Rotational levels of ¹¹B¹⁴N⁻ up to J = 80

For the ²Σ⁺ state of ¹¹B¹⁴N⁻, with electron spin ignored, let ρ = r/(1.274 Å) > 0 be the scaled bond length and z = 1 − 1/ρ. At rotational quantum number J, in cm⁻¹,

H_J = 1.685(−d²/dρ² + J(J + 1)/ρ²) + V, V = 444100z² − 263000z³ − 616000z⁴ − 512000z⁵ + 5800000z⁶.

The constant B = 1.685 belongs to the reduced mass 6.1635 u. V was fitted to B3LYP/def2-TZVPPD energies from 1.08 to 1.60 Å (rms error 9 cm⁻¹ about its unrounded minimum) and made to keep a single well outside that range; the rounded numbers define H_J.

Bound the lowest eigenvalue E(J) for J ≤ 80, and the rotational constant B₀ = 1.685⟨1/ρ²⟩ of the J = 0 state. All claims are about this model, not about experiment.

Bounds, including the coefficients of linear ones, the range of B₀'s percentage change and any figure marked "at least", are rounded outwards (lower ones down, upper ones up). Gaps and percentages come from the printed numbers.

By Sturm's theorem V ≥ 341100(z − 0.0003)² − 0.2 for all z < 1. The right side is Kratzer's potential, 341100/ρ² − 681995.3/ρ + 340895.2. Its 1/ρ² term joins the centrifugal one, leaving a Coulomb problem at any J. With g = 341100/1.685 = 202433.234 and n = ½ + √(g + (J + ½)²),

E(J) ≥ 341100·0.9997²·(1 − g/n²) − 0.2.

At J = 0, n = 450.426088 and E ≥ 756; at J = 80, n = 457.570546 and E ≥ 11295. The curve 338000z², also under V and with its own g = 200593.472, gives a lower bound β on the next level when n is raised by 1.

Trial functions ρ^p exp(−bρ) have rational moments. For J = 0 take p = 511.45 and b = 510, so that (1022.9 − k)⟨zᵏ⁺¹⟩ = (2.9 − 2k)⟨zᵏ⟩ + k⟨zᵏ⁻¹⟩ and ⟨z⟩ = 0.00284, ⟨z²⟩ = 0.000981066, ⟨z³⟩ = 4.497×10⁻⁶, ⟨z⁴⟩ = 2.872×10⁻⁶, ⟨z⁵⟩ = 3.28×10⁻⁹ and ⟨z⁶⟩ = 1.41×10⁻⁸. The kinetic energy is 1.685·510²/1021.9 = 428.876 and ⟨V⟩ = 435.692 − 1.183 − 1.769 − 0.002 + 0.082. The sum ε, rounded up below, is an upper bound, and with the variance σ² Temple's lower bound is ε − σ²/(β − ε).

J | Kratzer's bound | p | b | ε | σ² | β | Temple's bound
0 | 756 | 511.45 | 510 | 861.70 | 399 | 2253 | 861.40
20 | 1460 | 512.3 | 510 | 1564.96 | 401 | 2952 | 1564.67
40 | 3487 | 510.6 | 506 | 3594.97 | 425 | 4966 | 3594.65
60 | 6790 | 508.5 | 500 | 6914.47 | 463 | 8249 | 6914.12
80 | 11295 | 505.9 | 492 | 11462.43 | 509 | 12725 | 11462.02

At J = 80 the gap between the bounds, relative to the rotational energy 10600, is 1.6% with Kratzer's curve (200 ms) and 0.0039% with Temple's (60 ms, given β). Mixing in the powers ρ^(p−2) to ρ^(p+2) gives [11462.31843, 11462.31854], or 1.0×10⁻⁶% (3 ms, given β, p and b), and with ρ^(p−4) to ρ^(p+4) the gap is 9.4×10⁻⁸% (6 ms). Those nine functions give 861.61793 ≤ E(0) ≤ 861.61794, 1564.87785 ≤ E(20) ≤ 1564.87786, 3594.88036 ≤ E(40) ≤ 3594.88037, 6914.37468 ≤ E(60) ≤ 6914.37469 and 11462.31851 ≤ E(80) ≤ 11462.31852.

H_J is linear in λ = J(J + 1), so E is a minimum of linear functions and concave in λ. It lies above the chord from λ = 0 to 6480, and below the line given by the J = 0 trial function, whose ⟨1/ρ²⟩ is 1020²/(1022.9·1021.9). For all 81 values of J at once,

861.61 + 1.63591λ ≤ E(J) ≤ 861.7 + 1.6771λ.

At J = 40 (λ = 1640) this reads 3544.5024 ≤ E ≤ 3612.144. The chord loses 50 there, against 110 for Kratzer's curve.

B₀ is the slope at λ = 0, so it lies between the slopes of the chords on either side. The operator is just as well defined for the unphysical λ = ±¼. Thirteen functions give E ≥ 861.19865866 at λ = −¼, E ≤ 861.61793950 at 0 and E ≥ 862.03721952 at ¼, so 1.6771200 ≤ B₀ ≤ 1.6771234. Zero-point motion thus changes the rotational constant of ¹¹B¹⁴N⁻ by −0.4677% to −0.4674%. Dunham's first-order estimate, with ω = 2√(1.685·444100) and a₁ = −263000/444100 − 2, is B + 3B²(1 + a₁)/ω = 1.6771612, too high by at least 3.7×10⁻⁵.

Concavity also makes the rigid rotor E(0) + B₀λ an upper bound. Its certified excess, beside the usual centrifugal estimate (1.685²/444100)λ², is:

J | excess | estimate
20 | [1.1304, 1.1320] | 1.12776
40 | [17.2143, 17.2200] | 17.1952
60 | [85.502, 85.515] | 85.641
80 | [267.037, 267.060] | 268.45

At J = 80 the estimate is too high by at least 1.3.

Gaps and ratios use the printed bounds unless stated. Intermediate decimals and uncertified values are each rounded from full precision.